Both sides of a second-order energy for a well between two plateaus

(a) A particle on the line has H = −d²/dx² + V with V = (15/4) tanh²x (ħ²/2m = 1). E₀ is its lowest energy. Put t = tanh x ∈ (−1, 1), so that t′ = 1 − t² and V = 15t²/4, which tends to 15/4 on the left and 15/4 on the right. Adding εO to V, with O = t and small ε > 0, changes E₀ by ε⟨O⟩ − ε²χ to second order. Enclose χ.
(b) A particle on the line has H = −d²/dx² + V with V = 12 tanh²x (ħ²/2m = 1). Put t = tanh x ∈ (−1, 1), so that t′ = 1 − t² and V = 12t², which tends to 12 on the left and 12 on the right. The rest is as in (a).

Bounds are rounded outwards (lower ones down, upper ones up). Percentages come from the rounded numbers as printed.

(a) This is the Rosen–Morse problem, with the state φ = (sech x)^(3/2) and a gap Δ = 2 above it. Averaging over the normalized φ², (n + 3)⟨tⁿ⁺¹⟩ = n⟨tⁿ⁻¹⟩, so ⟨t⟩ = 0 and ⟨t²⟩ = 1/4. Then Q = O − ⟨O⟩ = t has the variance ⟨t²⟩ = 1/4, and χ = (Qφ, (H − E₀)⁻¹Qφ) ≤ ⟨Q²⟩/Δ = 1/8 = 0.125.

For any g let J = 2⟨gQ⟩ − ⟨g′²⟩, with g′ = dg/dx, and Rφ = Qφ − (H − E₀)gφ. Then ⟨R⟩ = 0 and χ − J = (Rφ, (H − E₀)⁻¹Rφ), so J ≤ χ ≤ J + ⟨R²⟩/Δ.

Take g = 2t/5, so that R = 2t³ − t. With ⟨t⁴⟩ = 1/8 and ⟨t⁶⟩ = 5/64 as well,
  ⟨gQ⟩ = ⟨2t²/5⟩ = 1/10
  ⟨g′²⟩ = ⟨4t⁴/25 − 8t²/25 + 4/25⟩ = 1/50 − 2/25 + 4/25 = 1/10
  ⟨R²⟩ = ⟨4t⁶ − 4t⁴ + t²⟩ = 5/16 − 1/2 + 1/4 = 1/16
so χ ≥ 1/5 − 1/10 = 1/10 = 0.1 and χ ≤ 1/10 + 1/32 = 21/160 < 0.1313.

Take g = t³/6 + t/3, so that R = 7t⁵/2 − 17t³/6 + t/3. With ⟨t⁸⟩ = 7/128 and ⟨t¹⁰⟩ = 21/512 as well,
  ⟨gQ⟩ = ⟨t⁴/6 + t²/3⟩ = 1/48 + 1/12 = 5/48
  ⟨g′²⟩ = ⟨t⁸/4 − t⁶/6 − 11t⁴/36 + t²/9 + 1/9⟩ = 7/512 − 5/384 − 11/288 + 1/36 + 1/9 = 467/4608
  ⟨R²⟩ = ⟨49t¹⁰/4 − 119t⁸/6 + 373t⁶/36 − 17t⁴/9 + t²/9⟩ = 1029/2048 − 833/768 + 1865/2304 − 17/72 + 1/36 = 349/18432
so χ ≥ 5/24 − 467/4608 = 493/4608 > 0.1069 and χ ≤ 493/4608 + 349/36864 = 477/4096 < 0.1165.

So 0.1069 ≤ χ ≤ 0.1165, a gap of 8.6% of χ itself. Numerically (uncertified) χ ≈ 0.11111. On the same scale the lower bounds 0.1000 and 0.1069 miss it by 10% and 3.8%, and the upper bounds 0.1250, 0.1313 and 0.1165 by 13%, 18% and 4.9%.

(b) This is the Rosen–Morse problem, with the state φ = sech³x and a gap Δ = 5 above it. Averaging over the normalized φ², (n + 6)⟨tⁿ⁺¹⟩ = n⟨tⁿ⁻¹⟩, so ⟨t⟩ = 0 and ⟨t²⟩ = 1/7. Then Q = O − ⟨O⟩ = t has the variance ⟨t²⟩ = 1/7, and χ = (Qφ, (H − E₀)⁻¹Qφ) ≤ ⟨Q²⟩/Δ = 1/35 < 0.02858.

Take g = t/6, so that R = 4t³/3 − t/3. With ⟨t⁴⟩ = 1/21 and ⟨t⁶⟩ = 5/231 as well,
  ⟨gQ⟩ = ⟨t²/6⟩ = 1/42
  ⟨g′²⟩ = ⟨t⁴/36 − t²/18 + 1/36⟩ = 1/756 − 1/126 + 1/36 = 4/189
  ⟨R²⟩ = ⟨16t⁶/9 − 8t⁴/9 + t²/9⟩ = 80/2079 − 8/189 + 1/63 = 25/2079
so χ ≥ 1/21 − 4/189 = 5/189 > 0.02645 and χ ≤ 5/189 + 5/2079 = 20/693 < 0.02887.

Take g = t³/12 + t/6, so that R = 5t⁵/2 − 5t³/3 + t/6. With ⟨t⁸⟩ = 5/429 and ⟨t¹⁰⟩ = 1/143 as well,
  ⟨gQ⟩ = ⟨t⁴/12 + t²/6⟩ = 1/252 + 1/42 = 1/36
  ⟨g′²⟩ = ⟨t⁸/16 − t⁶/24 − 11t⁴/144 + t²/36 + 1/36⟩ = 5/6864 − 5/5544 − 11/3024 + 1/252 + 1/36 = 755/27027
  ⟨R²⟩ = ⟨25t¹⁰/4 − 25t⁸/3 + 65t⁶/18 − 5t⁴/9 + t²/36⟩ = 25/572 − 125/1287 + 325/4158 − 5/189 + 1/252 = 61/27027
so χ ≥ 1/18 − 755/27027 = 1493/54054 > 0.02762 and χ ≤ 1493/54054 + 61/135135 = 281/10010 < 0.02808.

So 0.02762 ≤ χ ≤ 0.02808, a gap of 1.7% of χ itself. Numerically (uncertified) χ ≈ 0.027778. On the same scale the lower bounds 0.02645 and 0.02762 miss it by 4.8% and 0.57%, and the upper bounds 0.02858, 0.02887 and 0.02808 by 2.9%, 3.9% and 1.1%.